40 particles with the image-screened repulsion 1/r − 1/√(r² + 1) in a periodic 2D cell

40 identical classical particles lie in a periodic cell of area 40, which is a 1 : 3 rectangle. They and their images interact by v(r) = 1/r − 1/√(r² + 1). Enclose e₀, the least value of the energy per particle e.

Bounds, including those on the frustration, are rounded outwards (lower ones down, upper ones up). Gaps come from the printed bounds.

The edges are 3.651, 10.954, and the wave exp(2πik·x) with indices (n₁ n₂) has k² = q/120, where q = 9n₁² + n₂². Take Ewald's split v = s + w with s = ∫ exp(−τr²) (1 − exp(−τ)) dτ/√(πτ) over τ > π, and let a hat denote the Fourier transform. Then e = b + ½ Σ s(r) + ½ Σ m ŵ(k). The first sum is over a particle's partners and images, averaged over particles, and the second over k ≠ 0, with m = |Σ exp(2πik·x)|²/1600. The constant is b = [ŵ(0) − w(0)]/2 = 1.640419628. Both sums are nonnegative, so e₀ ≥ 1.6404.

A Bravais lattice fits if its reciprocal basis has integer indices with determinant ±40. The best found are:
basis | q | first three r (partners) | ½ Σ s | ½ Σ m ŵ | e, at most
(2 10) (2 −10) | 136, 136 | 1.065 (4), 1.095 (2), 1.826 (2) | 0.0193484392 | 0.0181906601 | 1.677958728
(1 11) (3 −7) | 130, 130 | 1.041 (4), 1.155 (2), 1.732 (2) | 0.020253 | 0.019012 | 1.67969
(2 9) (4 −2) | 117, 148 | 0.987 (2), 1.111 (2), 1.144 (2) | 0.021442 | 0.020081 | 1.68195
(1 10) (4 0) | 109, 144 | 0.953 (2), 1.095 (2), 1.228 (2) | 0.02439 | 0.02274 | 1.68755
None of 304 numerical descents beats the first.

Following Delsarte and Yudin, move a function g(x) = Σ g_k cos(2πk·x)/40 from the first sum to the second. Both stay nonnegative if g lies below s summed over images and g_k ≥ −ŵ(k), and the bound rises by [g₀ − g(0)]/2. Linear programs find g, and Taylor bounds on boxes prove the inequality. Gaps are relative to the 0.0375 between b and the upper bound. Unused waves have g_k = 0, so their ½ Σ m ŵ is dropped, which is listed for the best trial on the same scale. The relaxed (dual) optimum can give an unused wave an impossible m ≤ −0.002, and the first with k² < 5.5 is named.
q up to | waves | lower bound | gap | dropped | violated | seconds
40 | 44 | 1.6441 | 90% | 49% | m(1 6) = −0.31 | 0.2
73 | 76 | 1.6557 | 59% | 49% | m(0 9) = −0.19 | 0.2
130 | 136 | 1.6593 | 50% | 49% | m(2 11) = −0.0050 | 0.6
265 | 286 | 1.6779149 | 0.12% | under 0.1% | m(5 7) = −0.13 | 1.5 (second of two passes)
400 | 420 | no gain | – | under 0.1% | – | 12
601 | 632 | 1.677958670 | 0.00015% | under 0.1% | – | 2.4 (second of two passes)
So 1.677958670 ≤ e₀ ≤ 1.677958728. The smallest gaps also reflect the solver's tolerance, which tightens from row to row.

Some waves of the best certificate, with m averaged over those related by symmetry (uncertified; 0 means zero within the solvers' tolerance):
indices | number | q | k | ŵ | ŵ + g_k | m, relaxed | m, trial
(0 1) | 2 | 1 | 0.091 | 2.81 | 2.83 | 0 | 0
(0 2) | 2 | 4 | 0.183 | 1.81 | 1.83 | 0 | 0
(0 3) | 2 | 9 | 0.274 | 1.15 | 1.16 | 0 | 0
(3 5) | 4 | 106 | 0.940 | 0.0178 | 0.00098 | 0 | 0
(1 10) | 4 | 109 | 0.953 | 0.0161 | 0.0017 | 0 | 0
(2 9) | 4 | 117 | 0.987 | 0.0123 | 2.9×10⁻⁶ | 0 | 0
(3 6) | 4 | 117 | 0.987 | 0.0123 | 3.3×10⁻⁶ | 0 | 0
(0 11) | 2 | 121 | 1.004 | 0.0107 | 5.0×10⁻⁵ | 0 | 0
(1 11) | 4 | 130 | 1.041 | 0.00798 | 8.9×10⁻⁷ | 0 | 0
(3 7) | 4 | 130 | 1.041 | 0.00798 | 1.2×10⁻⁶ | 0 | 0
(2 10) | 4 | 136 | 1.065 | 0.00656 | 0 | 1 | 1
(0 12) | 2 | 144 | 1.095 | 0.00506 | 4.0×10⁻⁶ | 0 | 0
(4 0) | 2 | 144 | 1.095 | 0.00506 | 0 | 1 | 1
(3 8) | 4 | 145 | 1.099 | 0.00490 | 1.4×10⁻⁶ | 0 | 0
(4 1) | 4 | 145 | 1.099 | 0.00490 | 1.2×10⁻⁶ | 0 | 0
(4 2) | 4 | 148 | 1.111 | 0.00445 | 2.6×10⁻⁶ | 0 | 0
(1 12) | 4 | 153 | 1.129 | 0.00379 | 1.2×10⁻⁵ | 0 | 0
(4 3) | 4 | 153 | 1.129 | 0.00379 | 2.8×10⁻⁶ | 0 | 0
(2 11) | 4 | 157 | 1.144 | 0.00334 | 1.9×10⁻⁶ | 0 | 0
(4 4) | 4 | 160 | 1.155 | 0.00304 | 3.0×10⁻⁶ | 0 | 0

The infinite triangular crystal has e = 1.677798220. This cell provably frustrates it, by between 0.000160 and 0.000161 per particle.